Certified bond orders and spin densities of a seven-site cluster with 11 bonds in the Hubbard model

The seven sites have one orbital each, and the 11 bonds are 1–2–3–4–5, 1–4, 1–7, 2–5, 2–6, 3–6, 3–7 and 4–6. The Hamiltonian is H = −t Σ hᵢⱼ + U Σ nᵢ↑nᵢ↓, where hᵢⱼ = Σσ (c†ᵢσ cⱼσ + h.c.) hops along a bond. Here t = 1 and U = 3, so energies are in units of t.

Consider the lowest state of this finite lattice model with seven electrons and total spin S = Sᶻ = 1/2, or the equal mixture if there are several. We bound its expectation values of 12 local operators X, such as h₃₆, Sᶻ₂, n₆↑n₆↓ and S₃·S₆. A bond's order is ⟨hᵢⱼ⟩/2.

Bounds are rounded outwards (lower ones down, upper ones up, after a tiny safety margin that can shift even round values). Ratios and percentages come from the printed numbers.

The one-electron levels are −3.323, −0.804, −0.484, 0, 0.394, 1.390 and 2.826, so seven free electrons leave an open shell, with one in the orbital at 0. Site by site, the frontier orbital is (0, 0.71, 0, −0.71, 0, 0, 0) at 0. A Lanczos vector of spin 1/2 over 1225 determinants shows that the lowest doublet has ⟨H⟩ ≤ −5.3895, against −4.7023 for the best determinant found, a correlation energy of 0.6872. So that doublet's ⟨X⟩ lies between the least and greatest values over all moments that obey its ceiling on ⟨H⟩, make ⟨A†B⟩ a positive semidefinite matrix, and have ⟨A†Z⟩ = 0 for Z = Σnᵢ − 7 and the total Sᶻ − 1/2 and S⁺. They are also invariant under the symmetry (2↔4). A and B run over 1, cᵢσ, nᵢ, nᵢ↑nᵢ↓, cᵢ↑cᵢ↓ and the spins Sᵢ and the families below, together with adjoints, spin-rotated images and i ↔ j.

level | added | moments | ⟨H⟩ ≥ | room under the ceiling | room/correlation energy | seconds for all X
1 | nᵢ↓cᵢ↑ on the 7 sites | 317 | −6.1241 | 0.7346 | 107% | 2.4
2 | Sᶻᵢcⱼ↑ + S⁻ᵢcⱼ↓ on the 11 bonds | 817 | −5.6369 | 0.2474 | 36% | 15
3 | Sᶻᵢcₖ↑ + S⁻ᵢcₖ↓ on the 9 pairs i, k two bonds apart; c†ᵢσ cⱼσ′ and cᵢσ cⱼσ′ on the 11 bonds | 1998 | −5.5084 | 0.1189 | 17% | 130
4 | stationarity conditions, ⟨[H, A†B]⟩ = 0, true of any eigenstate, for A and B of the form cᵢ↑ or nᵢ↓cᵢ↑ | 2050 | −5.5045 | 0.1150 | 17% | 140

Each end of each interval on ⟨X⟩ has its own verified certificate.

X | free electrons | level 1 | level 2 | level 3 | level 4 | symmetry-averaged trial state
h₁₂ | 0.540 | [−0.11, 1.16] | [0.18, 0.93] | [0.295, 0.805] | [0.386, 0.714] | 0.537
h₁₇ | 1.514 | [−0.28, 1.90] | [0.40, 1.70] | [0.752, 1.597] | [0.844, 1.481] | 1.310
h₂₃ | 0.482 | [−0.17, 1.06] | [0.10, 0.78] | [0.192, 0.654] | [0.299, 0.558] | 0.409
h₂₅ | 1.022 | [0.07, 1.30] | [0.47, 1.19] | [0.622, 1.113] | [0.690, 1.037] | 0.923
h₃₆ | 1.519 | [−0.17, 1.84] | [0.44, 1.70] | [0.733, 1.606] | [0.803, 1.498] | 1.325
h₃₆ − h₂₃ | 1.037 | [−0.85, 1.70] | [−0.12, 1.43] | [0.236, 1.285] | [0.343, 1.117] | 0.916
Sᶻ₂ | 0.250 | [−0.24, 0.34] | [−0.14, 0.33] | [0.036, 0.308] | [0.043, 0.298] | 0.277
Sᶻ₅ | 0.000 | [−0.25, 0.50] | [−0.24, 0.39] | [−0.207, 0.232] | [−0.196, 0.217] | −0.097
n₁↑n₁↓ | 0.290 | [−0.01, 0.58] | [0.01, 0.38] | [0.045, 0.309] | [0.079, 0.246] | 0.169
n₆↑n₆↓ | 0.206 | [−0.01, 0.48] | [0.01, 0.31] | [0.032, 0.233] | [0.071, 0.175] | 0.114
S₂·S₃ | −0.022 | [−0.70, 0.70] | [−0.33, 0.15] | [−0.197, 0.120] | [−0.189, 0.109] | 0.013
S₃·S₆ | −0.216 | [−0.72, 0.72] | [−0.57, 0.04] | [−0.522, −0.111] | [−0.470, −0.128] | −0.372

Level 3 proves that ⟨h₃₆⟩ > ⟨h₂₃⟩. Level 4 proves that the interaction lowers ⟨n₆↑n₆↓⟩. No level proves that the interaction lowers ⟨S₃·S₆⟩ or that the spin density on site 5 is negative, as in the trial state. Subtracting level 4's intervals of h₃₆ and h₂₃ would give [0.245, 1.199], 1.23 times as wide as bounding the difference itself. Stationarity narrows the intervals by 6% for Sᶻ₅ up to 48% for n₆↑n₆↓.

A worse trial state raises the ceiling. At level 3 the interval for h₂₃ then grows like this:

ceiling raised by | room | interval | width/√room
0 | 0.1189 | [0.192, 0.654] | 1.3
0.1 | 0.2189 | [0.113, 0.740] | 1.3
0.4 | 0.5189 | [−0.054, 0.919] | 1.4
2 | 2.1189 | [−0.586, 1.342] | 1.3

From the first row to the third, the width goes as the room to the power 0.51, near the ½ expected if the least energy at fixed ⟨X⟩ is quadratic in ⟨X⟩.